Bound states of a network with five attractive vertices and three leads

The wires are AC, EH, GI, LN of length 1; CD, DE, HJ, IL, JK of length 2; AB, BN, DG, EF, KM of length 3. Half-infinite leads start at A, C and F. A continuous ψ has the energy ∫ψ′² + Σαψ(vertex)², with α = −1 at I, J and K; α = −1/2 at F and N; α = 0 at C and M; α = 1 at B, D, E, H and L; α = 3 at A and G. Count the levels λ = −κ² below the continuum, and bound them.

Bounds on λ and κ are rounded outwards (lower ones down, upper ones up), and for the supersolution κ coth κℓ is rounded down and κ/sinh κℓ up. Percentages and factors come from the printed bounds, and are rounded up.

For given vertex values, named after the vertices, the least energy is approached with ψ linear on the wires and nearly constant on the leads:

13A²/3 + 5B²/3 + 3C²/2 + 7D²/3 + 17E²/6 − F²/6 + 13G²/3 + 5H²/2 + I²/2 − K²/6 + 5L²/2 + M²/3 + 5N²/6 − 2AB/3 − 2AC − 2BN/3 − CD − DE − 2DG/3 − 2EF/3 − 2EH − 2GI − HJ − IL − JK − 2KM/3 − 2LN
= −(1/6)(F + 2E)² + (1/3)(M − K)² − (1/2)(K + J)² + (1/2)(J − H)² + 2(H − E/2)² + 3(E − D/6)² + (13/3)(A − B/13 − 3C/13)² + (64/39)(B − 3C/64 − 13N/64)² + (81/64)(C − 32D/81 − N/81)² + (665/324)(D − 108G/665 − 2N/665)² + (8537/1995)(G − 1995I/8537 − 2N/8537)² + (4547/17074)(I − 8537L/4547 − 4N/4547)² + (7099/4547)(L − 4549N/7099)² + (2648/21297)N².

With two negative squares, there are exactly two negative levels.

Cutting every wire at its midpoint lowers all levels, and forcing ψ = 0 at a vertex's neighbours raises the lowest. Either way, each attractive vertex is left at the centre of a star, whose κ solves one equation.

vertex | cut star | pinned star
F | κ[1 + tanh(3κ/2)] = 1/2, κ ≤ 0.341 | κ[1 + coth(3κ)] = 1/2, κ ≥ 0.145
I | κ[tanh(κ/2) + tanh(κ)] = 1, κ ≤ 0.888 | unbound: Σ1/ℓ = 3/2 ≥ 1
J | κ[2 tanh(κ)] = 1, κ ≤ 0.772 | unbound: Σ1/ℓ = 1 ≥ 1
K | κ[tanh(κ) + tanh(3κ/2)] = 1, κ ≤ 0.714 | κ[coth(2κ) + coth(3κ)] = 1, κ ≥ 0.323
N | κ[tanh(κ/2) + tanh(3κ/2)] = 1/2, κ ≤ 0.538 | unbound: Σ1/ℓ = 4/3 ≥ 1/2

So −0.789 ≤ λ₁ ≤ −0.104.

For given vertex values, the least energy plus κ²∫ψ² is a quadratic form. Its matrix Q has the diagonal α + κ×(leads) + Σκ coth κℓ and the off-diagonals −κ/sinh κℓ. At κ = 0.64, (κ coth κℓ, κ/sinh κℓ) is (1.132, 0.935) for ℓ = 1; (0.747, 0.386) for ℓ = 2; (0.668, 0.192) for ℓ = 3. Rounded down and applied to (1, 1, 1, 1, 1, 1, 1, 3, 2, 18, 20, 1, 6, 1), Q gives

A: 5.440×1 − 0.192×1 − 0.935×1 = 4.313
B: 2.336×1 − 0.192×(1 + 1) = 1.952
C: 2.519×1 − 0.935×1 − 0.386×1 = 1.198
D: 3.162×1 − 0.386×(1 + 1) − 0.192×1 = 2.198
E: 3.547×1 − 0.386×1 − 0.192×1 − 0.935×3 = 0.164
F: 0.808×1 − 0.192×1 = 0.616
G: 4.800×1 − 0.192×1 − 0.935×2 = 2.738
H: 2.879×3 − 0.935×1 − 0.386×18 = 0.754
I: 0.879×2 − 0.935×1 − 0.386×1 = 0.437
J: 0.494×18 − 0.386×(3 + 20) = 0.014
K: 0.415×20 − 0.386×18 − 0.192×6 = 0.2
L: 2.879×1 − 0.386×2 − 0.935×1 = 1.172
M: 0.668×6 − 0.192×20 = 0.168
N: 1.300×1 − 0.192×1 − 0.935×1 = 0.173

Such a positive vector with no negative row (a supersolution) makes Q positive semidefinite, so λ₁ ≥ −0.4096. In general Q has one negative pivot for each level below −κ². Take the pivots from A to N.

At κ = 0.635 they are 5.43, 2.32, 2.35, 3.09, 3.49, 0.788, 4.78, 2.62, 0.692, 0.430, 0.059, 2.66, 0.031, 0.949, and at 0.634 the negative one is M's −0.0096, so −0.4033 ≤ λ₁ ≤ −0.4019.
At κ = 0.179 they are 4.55, 1.71, 1.49, 2.25, 2.79, 0.0076, 4.32, 0.475, 0.301, −0.465, 0.401, 1.73, 0.112, 0.237, and at 0.178 the negative ones are J's −2.9 and K's −0.032, so −0.03205 ≤ λ₂ ≤ −0.03168.

Against those upper bounds, κ² of the deepest cut stars overstates the binding energies by at most 97% and a factor of 19, and the supersolution, with κ set just above the numerical ground state's, overstates the first by at most 2.0%.